Partition function of an Ising spin glass on a random graph

Spins σ = ±1 on sites a to m have H = −ΣJσσ′ over 25 bonds.
J = 1: aj, bc, bf, bj, cd, ch, eh, gl, gm, hi, jm
J = −1: al, ci, di, dl, fj, gi, jl
J = 3: ae, ck, km
J = −3: am, dj, gk, hk
Bound ln Z at kT = 2.

Bounds are rounded outwards (lower ones down, upper ones up), and the gaps between them come from the printed numbers.

As a trial state, keep only the tree ae, am, bc, ci, ck, di, dj, fj, gk, gl, hk, km. Correlations multiply along it, with t₁ = tanh(1/2) = 0.4621 and t₃ = tanh(3/2) = 0.9051, so the other bonds' J⟨σσ⟩ are: aj via mkcid, t₁²t₃⁴; al via mkg, −t₁t₃³; bf via cidj, t₁⁴t₃; bj via cid, −t₁³t₃; cd via i, t₁²; ch via k, −t₃²; dl via ickg, t₁³t₃²; eh via amk, t₃⁴; gi via kc, −t₁t₃²; gm via k, −t₃²; hi via kc, t₁t₃²; jl via dickg, −t₁³t₃³; jm via dick, −t₁²t₃³. Gibbs–Bogoliubov adds (t₁² − 2t₃² − t₁³t₃ − t₁t₃³ + t₃⁴ + t₁⁴t₃ + t₁³t₃² − t₁²t₃³ − t₁³t₃³ + t₁²t₃⁴)/T to 13 ln 2 + 7 ln cosh(3/2) + 5 ln cosh(1/2), so ln Z ≥ 15.023. Retuning the tree's correlations gives 15.269, with gk moving most, to −0.56.

If a random tree contains each bond with probability ρ, then H is the mean of tree models with couplings J/ρ, and convexity bounds ln Z from above. With the three trees
ae, al, am, bf, ci, dj, dl, eh, fj, gk, hi, hk
ae, aj, bc, cd, ch, ck, di, dj, fj, gk, gl, km
ae, am, bf, bj, ck, dj, gi, gm, hk, jl, jm, km
equally likely, ln Z ≤ 13 ln 2 + (22/3) ln cosh(3/2) + (10/3) ln cosh(9/4) + (4/3) ln cosh(3/4) ≤ 20.855. Weighting all spanning trees by Π|J| makes ρ = |J| times the effective resistance: it runs from about 0.29 on ch to about 0.82 on ae. The unrounded values give 20.942.

Any n sites can hold Σρ ≤ n − 1, and within that limit the best ρ evens out |J|/ρ. Taking the densest part each time, and then contracting it, gives the bonds among a, c, d, e, g, h, i, j, k, l, m, with Σ|J| = 35 for ten tree bonds; then bc, bf, bj, fj, with Σ|J| = 4 for two tree bonds. So ln Z ≤ 13 ln 2 + 10 ln cosh(7/4) + 2 ln cosh(1) ≤ 20.745, whatever the signs.

Splitting Z by the relative signs of some spins merges them into one, which feels the sum of their fields. Each line bounds one branch's ln Z with its own best ρ, after any constant ΣJσσ′/T among the merged spins.
c = h: field b + d + e; 1/2 + 12 ln 2 + 2 ln cosh(7/4) + 5 ln cosh(3/2) + 4 ln cosh(1) ≤ 17.0033
c = −h: field b + d − e − 2i + 6k; −1/2 + 12 ln 2 + ln cosh(3) + 8 ln cosh(7/4) + 2 ln cosh(1) ≤ 19.6875
c = h = g: field b + d + e − i − 3k + l + m; 1/2 + 11 ln 2 + 4 ln cosh(7/4) + 3 ln cosh(5/3) + 3 ln cosh(1) ≤ 16.799
c = h = −g: field b + d + e + i + 3k − l − m; 1/2 + 11 ln 2 + 4 ln cosh(7/4) + 3 ln cosh(5/3) + 3 ln cosh(1) ≤ 16.799
c = −h = g: field b + d − e − 3i + 3k + l + m; −1/2 + 11 ln 2 + 8 ln cosh(7/4) + 2 ln cosh(1) ≤ 16.686
c = −h = −g: field b + d − e − i + 9k − l − m; −1/2 + 11 ln 2 + ln cosh(9/2) + ln cosh(2) + 2 ln cosh(7/4) + 3 ln cosh(5/3) + 3 ln cosh(1) ≤ 18.757
The table sums Z over these branches and those of further splits, giving each its own retuned tree for the lower bound. The spins are picked greedily for the upper bound, in an untimed search. Gaps are relative to ln Z − 13 ln 2, which by enumeration is 6.633.
spins merged | ln Z ≥ | ln Z ≤ | gap | time
ch | 15.260 | 19.754 | 68% | 0.1 s
chg | 15.387 | 19.100 | 56% | 0.3 s
chgj | 15.541 | 17.994 | 37% | 0.4 s
chgjm | 15.578 | 16.825 | 19% | 0.5 s
chgjml | 15.607 | 16.063 | 6.9% | 0.9 s
chgjmld | 15.625 | 15.889 | 4.0% | 2 s
chgjmlda | 15.628 | 15.764 | 2.1% | 1 s

Of eight rings of 3 bonds, ajm, bfj, chi, chk, djl and gkm are frustrated; of ten rings of 4 bonds, ajdl, aljm, bcdj, cdih, cigk, digl, gihk and gljm are frustrated. Enumeration gives the levels −25 (×6), −23 (×12), −21 (×42), −19 (×36), … and ln Z = 15.644. Bethe's choice ρ = 1 gives 17.161, which the bounds already show to be too high. At other temperatures, without branching, ln Z is bounded as follows.
T | tree ≥ | exact | reweighted ≤
8 | 9.50 | 9.59 | 10.01
4 | 10.84 | 11.07 | 12.68
1 | 26.84 | 27.15 | 39.74
1/2 | 51.44 | 51.83 | 78.70